Handy–Bessis bounds for the well x⁸ − x⁷ − 2x

A particle on the whole line has H = p² + V, with V = x⁸ − x⁷ − 2x and ħ = 2m = 1. Bound the lowest level, E₀.

Bounds, including derived ones, are rounded outwards (lower ones down, upper ones up). Widths come from the printed numbers.

The lowest state has no node, so μₜ = ∫xᵗψ dx are the moments of a positive measure. For a test function h, (H − E)h = R with
  R = −h″ + (x⁸ − x⁷ − 2x − E)h.
At E = E₀, ∫Rψ dx = 0. Taking h = xᵗ gives
  μₜ₊₈ − μₜ₊₇ − 2μₜ₊₁ − Eμₜ − t(t − 1)μₜ₋₂ = 0
With μ₀ = 1, in terms of E, μ₁, μ₂, μ₃, μ₄ and μ₇,
  μ₈ = E + 2μ₁ + μ₇
  μ₉ = E + 2μ₁ + Eμ₁ + 2μ₂ + μ₇
  μ₁₀ = 2 + E + 2μ₁ + Eμ₁ + 2μ₂ + Eμ₂ + 2μ₃ + μ₇
  μ₁₁ = 2 + E + 8μ₁ + Eμ₁ + 2μ₂ + Eμ₂ + 2μ₃ + Eμ₃ + 2μ₄ + μ₇

Their Hankel matrix must be positive. For instance,
  μ₆μ₈ − μ₇² = Eμ₆ + 2μ₁μ₆ + μ₆μ₇ − μ₇² ≥ 0
  μ₈μ₁₀ − μ₉² = 2E + 4μ₁ − E²μ₁ − 2Eμ₂ + E²μ₂ + 2Eμ₃ + 2μ₇ − 2Eμ₁² − E²μ₁² − 4μ₁μ₂ − 2Eμ₁μ₂ + 4μ₁μ₃ − Eμ₁μ₇ − 4μ₂² − 2μ₂μ₇ + Eμ₂μ₇ + 2μ₃μ₇ ≥ 0
Where that fails, some h has R > 0, which the integral above forbids at E₀. At E = −1.1,
  h = x⁴ − 3x³ + x + 7
  h″ = 12x² − 18x
  R = x¹² − 4x¹¹ + 3x¹⁰ + x⁹ + 6x⁸ − 7x⁷ − 2x⁵ + 7.1x⁴ − 3.3x³ − 14x² + 5.1x + 7.7
R is positive, with minimum 0.22 at x ≈ 1.08. As h > 0 too, the local energy E + R/h exceeds E, and E₀ > −1.1 (Barta).
At E = 1.7,
  h = x⁶ − 3x⁵ − 10x⁴ + 20x³ + 50x² − 30x − 66
  h″ = 30x⁴ − 60x³ − 120x² + 120x + 100
  R = x¹⁴ − 4x¹³ − 7x¹² + 30x¹¹ + 30x¹⁰ − 80x⁹ − 36x⁸ + 64x⁷ + 4.3x⁶ + 25.1x⁵ − 53x⁴ − 74x³ + 95x² + 63x + 12.2
R is positive, with minimum 3.2 at x ≈ −0.272. Here h changes sign at x ≈ −1.27 and 1.42. Kept only where h < 0, so that hR < 0, the test function is a trial state of energy below E, so E₀ < 1.7.
The table has the best bounds found as more moments are used, each with an exactly checked h. Diagonalization guides the search for E. The interval's width is relative to the first excitation energy, E₁ − E₀ ≈ 3.70.

moments up to | matrix size | E₀ | width | seconds
x⁸ | 5 | ≥ −2.1 | — | 0.02
x¹⁰ | 6 | ≥ −2.1 | — | 0.02
x¹² | 7 | ≥ −1.0 | — | 0.02
x¹⁴ | 8 | [0.23, 1.4] | 0.32 | 0.03
x¹⁶ | 9 | [0.28, 0.67] | 0.11 | 0.04
x²⁰ | 11 | [0.41, 0.52] | 0.030 | 0.06
x²⁴ | 13 | [0.449, 0.472] | 0.0062 | 0.09
x²⁸ | 15 | [0.4634, 0.4672] | 0.0010 | 0.1
x³² | 17 | [0.46389, 0.46455] | 1.8×10⁻⁴ | 0.2
x⁴⁰ | 21 | [0.464374, 0.464393] | 5.1×10⁻⁶ | 0.4

Any positive factor may multiply both the measure and the test function, which changes the recursion. With moments up to x¹⁶, and factors scaled to the diagonalized state's size:

factor | E₀ | width
exp(−0.2x²) | [0.32, 0.76] | 0.12
exp(−0.5x²) | [0.32, 0.81] | 0.13
exp(−1.3x²) | [0.08, 0.61] | 0.14
exp(−0.1x⁴) | [0.38, 0.64] | 0.070
exp(−0.3x⁴) | [0.420, 0.52] | 0.027
exp(−0.6x⁴) | [−29.1, 0.80] | 8.1

With the factor exp(−0.3x⁴),
  R = −h″ + 2.4x³h′ + (x⁸ − x⁷ − 1.44x⁶ + 3.6x² − 2x − E)h
  μₜ₊₈ − μₜ₊₇ − 1.44μₜ₊₆ + 1.2(2t + 3)μₜ₊₂ − 2μₜ₊₁ − Eμₜ − t(t − 1)μₜ₋₂ = 0
At E = 0.4,
  h = x⁸ − 3x⁷ − 4x⁶ + 12x⁵ + 10x⁴ − 18.5x³ − 10.6x² + 38x + 48
  h′ = 8x⁷ − 21x⁶ − 24x⁵ + 60x⁴ + 40x³ − 55.5x² − 21.2x + 38
  h″ = 56x⁶ − 126x⁵ − 120x⁴ + 240x³ + 120x² − 111x − 21.2
  R = x¹⁶ − 4x¹⁵ − 2.44x¹⁴ + 20.32x¹³ + 3.76x¹² − 45.78x¹¹ + 16.3x¹⁰ + 12.04x⁹ − 41.136x⁸ + 93.68x⁷ − 15.52x⁶ − 98.6x⁵ + 63.96x⁴ + 16.6x³ − 18.96x² − 0.2x + 2
R is positive, with minimum 0.37 at x ≈ −0.382. Also h > 0, so E₀ > 0.4.
At E = 0.54,
  h = x⁸ + 10x⁷ + 20x⁶ − 73x⁵ − 70x⁴ + 136x³ + 93x² − 324x − 355
  h′ = 8x⁷ + 70x⁶ + 120x⁵ − 365x⁴ − 280x³ + 408x² + 186x − 324
  h″ = 56x⁶ + 420x⁵ + 600x⁴ − 1460x³ − 840x² + 816x + 186
  R = x¹⁶ + 9x¹⁵ + 8.56x¹⁴ − 107.4x¹³ − 25.8x¹² + 311.12x¹¹ + 80.6x¹⁰ − 410.84x⁹ + 174.54x⁸ − 362.64x⁷ − 333.6x⁶ + 1228.22x⁵ − 53x⁴ − 743.44x³ + 159.78x² + 68.96x + 5.7
R is positive, with minimum 0.97 at x ≈ −0.120. Here h changes sign at x ≈ −1.21 and 2.05, so E₀ < 0.54.

moments up to | E₀ with this factor | width | seconds
x⁸ | ≥ −2.8 | — | 0.02
x¹⁰ | [−0.4, 3.1] | 0.95 | 0.03
x¹² | [0.13, 1.4] | 0.34 | 0.05
x¹⁴ | [0.16, 0.67] | 0.14 | 0.06
x¹⁶ | [0.420, 0.52] | 0.027 | 0.09
x²⁰ | [0.4599, 0.473] | 0.0035 | 0.1
x²⁴ | [0.46416, 0.46469] | 1.4×10⁻⁴ | 0.2
x²⁸ | [0.46433, 0.464405] | 2.0×10⁻⁵ | 0.2
x³² | [0.4643843, 0.4643904] | 1.6×10⁻⁶ | 0.3
x⁴⁰ | [0.46438628, 0.46438632] | 1.1×10⁻⁸ | 0.6

Perturbation theory about the oscillator 6.76x², whose lowest state is exp(−1.3x²), multiplies that state by 1 + h₁ + h₂ + …, with
  h₁ = (43209600x + 55486599x² + 5460000x³ − 5971875x⁴ + 4258800x⁵ − 4140500x⁶ + 2636400x⁷ − 2306850x⁸)/95964960
Its partial sums, of the terms as rounded, compare with the best bounds on E₀ as follows.

order | energy term | sum | (sum − nearer bound)/(E₁ − E₀)
0 and 1 | ≈ 1.444 | 1.444 | 0.26
2 | ≈ −0.573 | 0.871 | 0.11
3 | ≈ 1.302 | 2.173 | 0.46
4 | ≈ −37.117 | −34.944 | −9.6
5 | ≈ 1705.579 | 1670.635 | 450

Let E* be the lowest level for V = x⁸ − 0.5x⁷ − 2x. With test functions exp(−0.3x⁴) h,
  R = −h″ + 2.4x³h′ + (x⁸ − 0.5x⁷ − 1.44x⁶ + 3.6x² − 2x − E)h
  μₜ₊₈ − 0.5μₜ₊₇ − 1.44μₜ₊₆ + 1.2(2t + 3)μₜ₊₂ − 2μₜ₊₁ − Eμₜ − t(t − 1)μₜ₋₂ = 0
  μ₈ = E + 2μ₁ − 3.6μ₂ + 1.44μ₆ + 0.5μ₇
  μ₉ = 0.5E + μ₁ + Eμ₁ + 0.2μ₂ − 6μ₃ + 0.72μ₆ + 1.69μ₇
At E = −0.4,
  h = 1
  h′ = 0
  h″ = 0
  R = x⁸ − 0.5x⁷ − 1.44x⁶ + 3.6x² − 2x + 0.4
R is positive, with minimum 0.12 at x ≈ 0.280. Also h > 0, so E* > −0.4.
At E = 1,
  h = x⁶ − x⁵ − 3x⁴ + 4x³ + 5x² − 9x − 10.7
  h′ = 6x⁵ − 5x⁴ − 12x³ + 12x² + 10x − 9
  h″ = 30x⁴ − 20x³ − 36x² + 24x + 10
  R = x¹⁴ − 1.5x¹³ − 3.94x¹² + 6.94x¹¹ + 7.32x¹⁰ − 17.26x⁹ + 4.6x⁸ + 0.71x⁷ − 23.192x⁶ + 50.2x⁵ + 7x⁴ − 48x³ + 10.48x² + 6.4x + 0.7
R is positive, with minimum 0.14 at x ≈ −0.151. Here h changes sign at x ≈ −1.24 and 1.88, so E* < 1.
Moments up to x⁴⁰ put E* in [0.76310667, 0.76310671], and E* − E₀ in [0.29872035, 0.29872043].